Casimir inequalities for a spin-½ Heisenberg strip with five sites, one triangle and one pentagon per cell

Each cell n ∈ ℤ has spins aₙ, bₙ, cₙ, dₙ and fₙ of length ½ (ħ = 1), and

H = Σₙ [aₙ·bₙ + fₙ·aₙ₊₁ + aₙ·cₙ + cₙ·aₙ₊₁ + bₙ·dₙ + dₙ·fₙ + bₙ·fₙ].

Bound the ground-state energy per cell, e, in exact rationals by adding angular momenta.

Bounds and percentage ranges are rounded outwards (lower ends down, upper ends up), but a fraction's decimal after ≈ is rounded to the nearest. The gap and percentages come from the printed bounds.

Averaged over n, let x = ⟨aₙ·bₙ + fₙ·aₙ₊₁⟩/2, y = ⟨aₙ·cₙ + cₙ·aₙ₊₁⟩/2, z = ⟨bₙ·dₙ + dₙ·fₙ⟩/2 and u = ⟨bₙ·fₙ⟩, so that e = 2x + 2y + 2z + u. A block here is two groups of spins, with one coupling inside each and one between them. The pairs in a group of total length A add up to [A(A + 1) − Σs(s + 1)]/2, and groups of lengths A ≥ B have a scalar product in [−B(A + 1), AB]. A block's lowest level, averaged over its images under the lattice's symmetries, is a linear inequality on the means, and a linear program combines these.

Single bonds give x ≥ −3/4, y ≥ −3/4, z ≥ −3/4 and u ≥ −3/4, so e ≥ −3/2 − 3/2 − 3/2 − 3/4 = −21/4 = −5.25.

Blocks of three spins:
- a₂·(f₁ + b₂) ≥ −½×(1 + 1), so x ≥ −1/2 (the last optimum had −3/4).
- c₁·(a₁ + a₂) ≥ −½×(1 + 1), so y ≥ −1/2 (was −3/4).
- (b₁ + d₁ + f₁)² ≥ 3/4 (spin ½ or more) puts its three pairs' sum at or above (3/4 − 3×3/4)/2, so 2z + u ≥ −3/4 (was −9/4).
Then e = 2x + 2y + (2z + u) ≥ −1 − 1 − 3/4 = −11/4 = −2.75. An optimal point is x = −1/2, y = −1/2, z = −1/8, u = −1/2.

Blocks of four spins:
- a₂·(f₁ + b₂ + c₂) ≥ −½×(3/2 + 1), so 2x + y ≥ −5/4 (was −3/2).
- a₂·(c₁ + f₁ + c₂) ≥ −½×(3/2 + 1), so x + 2y ≥ −5/4 (was −3/2).
Then e = (2/3)(2x + y) + (2/3)(x + 2y) + (2z + u) ≥ −5/6 − 5/6 − 3/4 = −29/12 ≈ −2.4167. An optimal point is x = −5/12, y = −5/12, z = −1/2, u = 1/4.

Blocks of five spins:
- a₂·(c₁ + f₁ + b₂ + c₂) ≥ −½×(2 + 1), so x + y ≥ −3/4 (was −5/6).
Then e = 2(x + y) + (2z + u) ≥ −3/2 − 3/4 = −9/4 = −2.25. An optimal point is x = −1/4, y = −1/2, z = 0, u = −3/4. Such blocks of six gain nothing in x, y, z and u alone.

All two-group blocks of up to six among seven consecutive spins (ordered a₁, b₁, c₁, d₁, f₁, a₂, …), with 19 unknowns, stay at −9/4.

From above, take products of blocks in which two groups at full length are coupled to their least total spin. The projection theorem gives the moments, and a bond between blocks has their product. Periods of 1 and 2 cells were searched.
- Single spins, repeated every cell: point a₁, d₁ up and b₁, c₁, f₁ down. Then x = −1/4, y = −1/4, z = −1/4 and u = 1/4, so e ≤ −5/4 = −1.25.
- Pairs, repeated every cell: couple d₁ with f₁ to a singlet, so that ⟨d₁·f₁⟩ = −3/4; point a₁ up and b₁, c₁ down. Then x = (−1/4 + 0)/2 = −1/8, y = −1/4, z = (−3/4 + 0)/2 = −3/8 and u = 0, so e ≤ −3/2 = −1.5.
- Up to five spins, repeated every two cells: couple a₁ + d₁ (spin 1) with b₁ to total spin ½, pointing up, so that, for example, ⟨a₁·b₁⟩ = −1/2, ⟨aᶻ₁⟩ = 1/3 and ⟨bᶻ₁⟩ = −1/6; couple c₁ + f₁ + b₂ + c₂ (spin 2) with a₂ to total spin 3/2, pointing down, so that, for example, ⟨c₁·a₂⟩ = −3/8, ⟨cᶻ₁⟩ = −9/20 and ⟨aᶻ₂⟩ = 3/10; couple d₂ with f₂ to a singlet, so that ⟨d₂·f₂⟩ = −3/4. Then x = (−1/2 − 2×3/8 + 0)/4 = −5/16, y = (−2×3/20 − 2×3/8)/4 = −21/80, z = (−3/20 − 3/4 − 1/2 + 0)/4 = −7/20 and u = (3/40 + 0)/2 = 3/80, so e ≤ −29/16 = −1.8125.

Numerically, locally translation-invariant density matrices on 11 spins certify e ≥ −2.128 (0.6 s for the best cluster tried), and a matrix-product state of bond dimension 32 certifies e ≤ −2.112 (0.6 s). The gap between the rational bounds −9/4 and −29/16 is 0.438, about 21% of |e| ≈ 2.112. By the numerical bounds, the rational lower bound's own error is 27 to 32% of that gap.

The matrix-product state has x = −0.351, y = −0.345, z = −0.459 and u = 0.199 (uncertified). Its excess over −9/4 is the sum of each inequality's slack times its multiplier:

inequality | slack | multiplier | product
x + y ≥ −3/4 | 0.054 | 2 | 0.108
2z + u ≥ −3/4 | 0.031 | 1 | 0.031

These products, from the rounded means, add up to 0.139.

With coupling J on the u bonds, e = 2x + 2y + 2z + Ju. Other blocks then matter too:
- d₁·(b₁ + f₁) ≥ −½×(1 + 1), so z ≥ −1/2.
- b₁·(a₁ + f₁) ≥ −½×(1 + 1), so x + u ≥ −1.

J | optimal x, y, z, u | e ≥
0 to 1 | −1/2, −1/4, −1/2, 1/4 | −5/2 + (1/4)J
1 to 4 | −1/4, −1/2, 0, −3/4 | −3/2 − (3/4)J